Delsarte–Yudin bounds for 43 particles on the sphere S⁵ with the long-range repulsion −r³

N = 43 classical particles lie on the unit sphere in ℝ⁶, and r is the chord between two. The energy E sums −r³ over all 903 pairs, and E₀ is its minimum. Particles may coincide.

Bounds, including those on the energy's second difference in N, are rounded outwards (lower ones down, upper ones up) after allowing for numerical error, which can move even a round value. Gaps and the slack on the trial come from the printed bounds.

With t = x·y = 1 − r²/2, a pair has f(t) = −(2 − 2t)^(3/2). The zonal polynomials of S⁵ are P₁ = t, P₂ = (6t² − 1)/5, P₃ = (8t³ − 3t)/5, P₄ = (80t⁴ − 48t² + 3)/35, P₅ = (24t⁵ − 20t³ + 3t)/7, … By the addition theorem, each structure factor S_k = 1 + (2/43) Σ_pairs P_k(t) is a sum of squares. For h = Σ c_k P_k,
E = 924.5 c₀ − 21.5 h(1) + Σ_pairs (f − h) + 21.5 Σ_(k≥1) c_k S_k,
so E₀ ≥ 924.5 c₀ − 21.5 h(1) if h ≤ f and c₁, c₂, … ≥ 0. Numerically f = −3.01 + 4.17 P₁ − 0.926 P₂ − 0.136 P₃ − 0.0452 P₄ − 0.0201 P₅ − 0.0105 P₆ + … The negative P₂ term rules out h = f.

Linear programs find h, and interval arithmetic proves h ≤ f. The dual optimum (uncertified) gives a particle w partners at each contact point t, and its first negative S_k shows the least degree worth trying next.
degree | t (w) with w ≥ 0.01 | f(t) | lower bound | next S_k ≤ −0.002 (k ≤ 14) | seconds
1 | −1 (21.5), 1 (20.5) | −8, 0 | −3698.01 | – | 0.01

The best of 300 descents puts the particles on 2 sites, to within r = 0.02: 1 site holding 22 and 1 site holding 21. Pairs of sites lie at t = −1 (×1). Its S_k start 0.023, 43, 0.023, 43, 0.023, 43. Its verified energy gives −3698.01 ≤ E₀ ≤ −3695.99. Random positions average −2718.2, so the correlation energy (the amount that the upper bound saves) is 977.8. Relative to the correlation energy, the gap is 0.21% at degree 1.

A short certificate is exactly
h = −4.0001 + 4 P₁,
with h ≤ f proved on 17 subintervals. It has h(1) = −0.0001 against f(1) = 0, so E₀ ≥ −3698.10. Its slack on the trial is 2.11. From unrounded values, S₁ supplies 95.7% of that. The table shares out the rest, assigning the trial's pairs to the nearest local minimum of f − h.
t | P₁ | f | h | pairs | share of slack
−1 | −1 | −8.0000 | −8.0001 | 462 | 2.2%
1 | 1 | 0 | −0.0001 | 441 | 2.1%

The same h gives E₀ ≥ −2.00005N² + 0.00005N for every N.
N | lower | trial's sites × occupancy | upper
41 | −3362.09 | 1×21 + 1×20 | −3359.99
42 | −3528.0861 | 2×21 | −3527.9999
43 | −3698.10 | 1×22 + 1×21 | −3695.99
44 | −3872.0946 | 2×22 | −3871.9999
45 | −4050.10 | 1×23 + 1×22 | −4047.99
With the best bounds for 43, this puts E₀(44) − 2E₀(43) + E₀(42) between −8.3 and −3.9.

Must particles come close? If all pairs have r ≥ r₀, h ≤ f is only needed there, and degree 14 gives E ≥ −3697.48 for r₀ = 0.02 and E ≥ −3694.76 for r₀ = 0.05. The last exceeds the upper bound, so every ground state has a pair with r < 0.05.